One proton and three neutrons in the 0d5/2 shell with pairing and a quadrupole force: bounds on the lowest I = 2, T = 1 level

One proton and three neutrons occupy one j = 5/2 orbit, a finite basis of 12 states, as in the simplest model of ²⁰F on a ¹⁶O core. In MeV,
H = −5 n₀ − 0.66 n₁ − 0.1 n₂ + 0.41 n₃ + 0.5 n₄ − 0.36 n₅,
where n_J counts the pairs of angular momentum J = 0, …, 5 (isospin 1 for even J, 0 for odd). The pair energies are those of a quadrupole–quadrupole attraction, rounded, with a further 4 MeV of attraction for J = 0. Bound E, the lowest of the two levels with total spin I = 2 and isospin T = 1.

Bounds are rounded outwards (lower ones down, upper ones up), and the certificate's collected terms down. Gaps and percentages come from the printed numbers.

⟨H⟩ depends only on the mean n_J ≥ 0, so minimizing it under any conditions that every state obeys bounds E from below. There are 4·3/2 = 6 pairs, so E ≥ 6·(−5) = −30. Written as a sum over pairs, T² fixes Y = n₀ + n₂ + n₄ at T(T + 1)/2 + 3·4·2/8 = 4. Likewise I² fixes X = 2 n₁ + 6 n₂ + 12 n₃ + 20 n₄ + 30 n₅ at I(I + 1) + 4·2·j(j + 1) = 6 + 70 = 76. These sum rules give −16.32, at n₀ = 16/5, n₄ = 4/5 and n₅ = 2.

The square of the rank-k multipole operator (k = 2, …, 5) can't be negative. Recoupled into pairs, it is G_k = 4 + 2 Σ R_k(J) n_J ≥ 0, with R_k(J) = −6(−1)^J{5/2 5/2 J; 5/2 5/2 k} (a 6j symbol). The isovector one (k ≥ 1) is G′_k = 12 + 2 (Σ_(J even) − 3 Σ_(J odd)) R_k(J) n_J ≥ 0. The SO(5) quasi-spin Casimir gives n₀ = [(4 − v)(14 − v)/4 + t(t + 1) − 2]/6 at seniority v and reduced isospin t. State counting allows (v, t) = (2, 1) and (4, 1), with n₀ = 1 and 0, so n₀ ≤ 1.

Of these 10 inequalities the minimum violates four. Each step imposes the violated one that raises the bound most.
1. Imposing n₀ ≤ 1 gives E ≥ −6.05, at n₀ = 1, n₁ = 1/14, n₂ = 3 and n₅ = 27/14. In its place, G₅ (which was −2.4) would give −12.00, G₃ (which was −2.6) would give −12.88 and G′₁ (which was −2.7) would give −14.74.
2. G′₁ = 12 − (70 n₀ − 186 n₁ + 46 n₂ − 66 n₃ − 10 n₄ + 150 n₅)/35 is −64/35 there. Imposing G′₁ ≥ 0 gives E ≥ −5.92, at n₀ = 1, n₁ = 3/14, n₂ = 19/7, n₄ = 2/7 and n₅ = 25/14. In its place, G₅ (which was −0.032) would give −6.04.
Now all 10 hold. For a certificate, subtract the conditions with rounded multipliers, collect terms, and give all 6 pairs the lowest coefficient:
H ≥ H − 4.643 (1 − n₀) − 0.07031 G′₁ − 0.8868 (Y − 4) − 0.03482 (X − 76)
≥ 0.706 − 1.104 n₀ − 1.104 n₁ − 1.104 n₂ − 0.141 n₃ − 1.104 n₄ − 1.104 n₅
≥ 0.706 − 6·1.104 ≥ −5.92.
Leaving out one group at a time, the linear program falls to −10.11 without seniority and to −6.04 without the G′_k, and can spare the even-rank G_k or the odd-rank G_k.

Trial states in this sector bound E from above. One of greatest G₂, with n_J ≈ 0.75, 0.54, 1.89, 0.42, 1.36, 1.05, gives E ≤ −3.82. The best I = 2, T = 1 vector in 13 determinants (8 ms), with n_J ≈ 0.97, 0.23, 1.63, 0.85, 1.40, 0.92, gives E ≤ −4.46. The best vector's excess of 1.46 MeV over −5.92 comes from the certificate's terms (multiplier times value in the unrounded state), led by 0.963·0.846 for n₃ (56%), 0.07031·7.19 for G′₁ (35%) and 4.643·0.0286 for (1 − n₀) (9%).

For O of the form a†a†a† (T1) or a†a†a (T2), the three-body terms of O†O + OO† ≥ 0 cancel, which leaves 25 matrix conditions on the n_J, of size ≤ 6. Step 2 violates four, above all T2 at rank 5/2 and isospin 1/2. That one implies −9 n₀ + 36 n₁ − 2 n₂ + 12 n₃ + 7 n₄ − 2 n₅ ≥ 0, where step 2 has −8.3, and this cut alone gives −5.78. With all 25, a minimum (uncertified) has n_J ≈ 1.00, 0.46, 2.22, 0.00, 0.78, 1.54.
conditions | E ≥ | gap | time
sum rules | −16.32 | 304% | <1 ms
linear program | −5.92 | 37% | <1 ms
+ T1 | −5.92 | 37% | 10 ms
+ T2 | −5.69 | 32% | 30 ms
Gaps to the upper bound are shares of the 3.90 MeV of binding below −0.56, the mean energy of all T = 1 states. So −5.69 ≤ E ≤ −4.46 MeV, with the lower bound from the T2 row, whose own certificate isn't printed.

Nearby spins have these numbers of levels, two lower bounds and upper bound.
I | levels | linear program | + T1, T2 | E ≤
1 | 2 | −4.48 | −4.22 | −2.89
2 | 2 | −5.92 | −5.69 | −4.46
3 | 3 | −4.16 | −3.95 | −2.75
4 | 2 | −5.43 | −5.23 | −4.57
5 | 2 | −3.53 | −3.37 | −2.76
6 | 1 | 0.08 | 0.23 | 1.11
7 | 1 | 0.68 | 0.76 | 1.11
The lowest T = 1 level lies at or below −4.57. Run on all 7 possible spins, the linear program leaves I = 2 or 4 for it, the least bound among the rest being −4.48 at I = 1. Adding T1 and T2 excludes no more.